Four electrons on a sphere

Four electrons move on a continuous sphere of radius R = 0.5 bohr. In units of R and ħ²/mR², and with angular momenta l, H = Σ½lᵢ² + ΣV over six pairs, with V = 0.5/r along the chord r. E is the lowest level of symmetry ¹P°.

Bounds are rounded outwards (lower ones down, upper ones up); a tiny safety margin can shift even round values. Gaps come from the printed numbers.

Shells l = 0, 1, 2, 3, … have energies 0, 1, 3, 6, … This symmetry first occurs in the configuration sp³, and has 1, 1, 2, 3, 1, 1, 3, … multiplets at kinetic energies 3, 4, 6, 7, 8, 9, 10, … So r ≤ 2 gives E ≥ 3 + 6 × 0.25 = 4.5.

In Legendre polynomials 1/r = ΣPₖ and r = 4/3 − (4/5)P₁ − (4/21)P₂ − … By exchange symmetry and angular momentum J, that state and the first of some other symmetries have these numbers of pairs.
pair | J | ⟨1/r⟩ = ⟨P₀⟩ + ⟨P₁⟩ + … | ⟨r⟩ | ¹P° | ³P° | ⁵S° | ³S°
sp, antisymmetric | 1 | 1 − 1/3 = 2/3 | 8/5 | 3/2 | 5/2 | 3 | 1
sp, symmetric | 1 | 1 + 1/3 = 4/3 | 16/15 | 3/2 | 1/2 | 0 | 2
p², antisymmetric | 1 | 1 + 0 − 1/5 = 4/5 | 48/35 | 3/2 | 3/2 | 3 | 3
p², symmetric | 0 | 1 + 0 + 2/5 = 7/5 | 44/35 | 2/3 | 2/3 | 0 | 0
p², symmetric | 2 | 1 + 0 + 1/25 = 26/25 | 232/175 | 5/6 | 5/6 | 0 | 0
For ¹P°, first order is 3 + 0.5 × (1.0000 + 2.0000 + 1.2000 + 0.9333 + 0.8667), so E ≤ 6.001. Bazley's V ≥ Π(ΠV⁻¹Π)⁻¹Π, with Π projecting on this configuration, puts 1/⟨r⟩ for ⟨1/r⟩, giving 3 + 0.5 × (0.9375 + 1.4063 + 1.0938 + 0.5303 + 0.6286) ≈ 5.298, but the untouched levels start at 4, so only that much is proved.

Projecting V + c on all products under a kinetic cut leaves the others above cut − 6c. For example 1/(V + 3.6) ≈ 0.247 − 0.0237P₁ − 0.0192P₂ − 0.0160P₃ − … Against Rayleigh–Ritz there, relative to the Coulomb shift 2.86:
cut | multiplets | c | lower | upper | gap | time
7 | 4 | 0.1 | 5.525 | 5.942 | 15% | 30 ms
11 | 12 | 0.8 | 5.687 | 5.899 | 7.4% | 70 ms
15 | 26 | 1.5 | 5.750 | 5.875 | 4.4% | 0.18 s
21 | 60 | 2.5 | 5.775 | 5.870 | 3.3% | 0.57 s
28 | 128 | 3.6 | 5.795 | 5.864 | 2.4% | 2.7 s
At the last cut c = 0 would give 5.740. Altogether 5.795 ≤ E ≤ 5.864. In the trial state's main configurations, the projected (and trial) state has weight 0.968 (0.961) in sp³, 0.015 (0.017) in s²pd, 0.007 (0.009) in p³d, 0.007 (0.008) in spd² and 0.001 (0.002) in p²df, and its pairs average P₁ ≈ −0.049 (−0.052), P₂ ≈ −0.013 (−0.016) and P₃ ≈ −0.008 (−0.011).

The same method encloses those other symmetries' lowest levels.
symmetry | first in | first order | lowest level | against E
³P° | sp³ | 3 + 0.5 × (1.6667 + 0.6667 + 1.2000 + 0.9333 + 0.8667) ≈ 5.667 | [5.513, 5.577] | 0.218 to 0.351 below
⁵S° | sp³ | 3 + 0.5 × (2.0000 + 2.4000) ≈ 5.200 | [5.1839, 5.1858] | 0.6092 to 0.6801 below
³S° | sp³ | 3 + 0.5 × (0.6667 + 2.6667 + 2.4000) ≈ 5.867 | [5.701, 5.762] | 0.033 to 0.163 below